A moment hierarchy for spins 1/2 on an elongated square cupola

All 20 sites have spin s = 1/2. H = Σ J Sᵢ·Sⱼ over 36 bonds:
J = 1 on the path 1–2–…–8, the path 9–10–…–16, 1–8, 1–9, 1–17, 2–10, 2–17, 3–11, 3–18, 4–12, 4–18, 5–13, 5–19, 6–14, 6–19, 7–15, 7–20, 8–16, 8–20, 9–16, 17–18, 17–20, 18–19, 19–20
It has 1,048,576 states and 8 site symmetries. Enclose its ground-state energy E₀.

Bounds are rounded outwards (lower ones down, upper ones up). Gaps and percentages come from the printed bounds.

Luttinger–Tisza. As a matrix, J + diag(μ) ⪰ 0 for μ = 3.07 on {1…8}, 2.94 on {9…16} and 2.74 on {17,18,19,20}. Then H + ½Σ μSᵢ² is a sum of squares, and E₀ ≥ −½Σ μ s(s+1) = −½(8×3.07×0.75 + 8×2.94×0.75 + 4×2.74×0.75) ≥ −22.140. With s² instead, unentangled states have ⟨H⟩ ≥ −7.380.

Or split H into solvable pieces and their symmetry images, and add up the minima. S(A) sums the spins on the sites A:
  0.5 S₁·S(2,8,9,17) ≥ −0.5×(1/2)×(2 + 1) = −0.75 [8 images]
  0.5 S₁₇·S(1,2,18,20) ≥ −0.5×(1/2)×(2 + 1) = −0.75; likewise S₁₈·S(3,4,17,19), S₁₉·S(5,6,18,20) and S₂₀·S(7,8,17,19)
  0.5 S₉·S(1,10,16) ≥ −0.5×(1/2)×(3/2 + 1) = −0.625 [8 images]
Pairs in several pieces get their full J: 2×0.5 = 1 on 1–2, 1–8, 1–9, 1–17, 9–10, 9–16, 17–18 (and pairs equivalent by symmetry). So E₀ ≥ −8×0.75 − 4×0.75 − 8×0.625 = −14. Luttinger–Tisza's optimum would make 0.5 S₉·S(1,10,16) ≈ −1.10, below its minimum.

Singlets on 1–17, 2–3, 4–18, 5–13, 6–19, 7–20, 8–16, 9–10, 11–12, 14–15 give E₀ ≤ −10×0.75 = −7.5.

Matrix-product states of spin 0 keeping 10, 30, 100 and 252 multiplets (3 s) certify E₀ ≤ −11.476, −11.681, −11.692 and −11.692. From below, minimize ⟨H⟩ over moments that obey ⟨O†O⟩ ≥ 0 for O in a growing span of operators, and two commutator conditions that any ground state meets. Quadratics are Sᵢ·Sⱼ, Sᵢ×Sⱼ and the symmetric traceless tensors SᵢᵃSⱼᵇ. Gaps are relative to the best trial energy, −11.692:
  the identity and the 20 spins, which is Luttinger–Tisza with the best μ (30 moments, <0.1 s): E₀ ≥ −22.113, gap 89%
  + quadratics on the 36 bonds (263 moments, 0.1 s): E₀ ≥ −12.297, gap 5.2%
  + quadratics on 94 pairs within distance 2 (1176 moments, 3 s): E₀ ≥ −12.167, gap 4.1%
  + quadratics on all 190 pairs (1928 moments, 11 s): E₀ ≥ −11.948, gap 2.2%
  + ⟨[H, Sᵢ·Sⱼ×Sₖ]⟩ = 0 (1928 moments, 10 s): E₀ ≥ −11.920, gap 2.0%
  + ⟨[O†, [H, O]]⟩ ≥ 0 (1928 moments, 39 s): E₀ ≥ −11.866, gap 1.5%
So −0.5933 ≤ E₀/20 ≤ −0.5846. Entanglement gains at least −7.38 + 11.692 = 4.312, and the enclosure's width, 0.174, is 4.0% of that.

The quadratics gain 10.165 in reaching −11.948. That bound falls to −12.136 (2% of the gain lost) without Sᵢ·Sⱼ, falls to −12.063 (1% of the gain lost) without Sᵢ×Sⱼ and falls to −11.959 (under 1% of the gain lost) without the tensors.

Uncertified mean ⟨Sᵢ·Sⱼ⟩ in the last relaxation (trial state in brackets), for 52 of the 190 pairs:
  distance 1: −0.253 (−0.248) on 4 pairs like 1–2, −0.400 (−0.401) on 4 pairs like 1–8, −0.428 (−0.435) on 8 pairs like 1–9, −0.145 (−0.123) on 8 pairs like 1–17, −0.335 (−0.309) on 4 pairs like 9–10, −0.390 (−0.397) on 4 pairs like 9–16, −0.443 (−0.452) on 4 pairs like 17–18
  distance 2: 0.119 (0.118) on 8 pairs like 1–3
  distance 3: −0.112 (−0.108) on 4 pairs like 1–4
  distance 4: 0.098 (0.095) on 4 pairs like 1–5
The pieces' gap of 20% arises as the trial state's unrounded correlations give 0.5 S₁·S(2,8,9,17) ≈ −0.60 against −0.75, 0.5 S₁₇·S(1,2,18,20) ≈ −0.57 against −0.75 and 0.5 S₉·S(1,10,16) ≈ −0.57 against −0.625.

With ⟨H⟩ at most the trial energy, quadratics and commutators certify that in any ground state ⟨Sᵢ·Sⱼ⟩, averaged over the 8 pairs like 1–17, is in [−0.226, −0.068], out of [−0.75, 0.25]. Likewise S(S+1) ≤ 1.3, so the total spin is 0.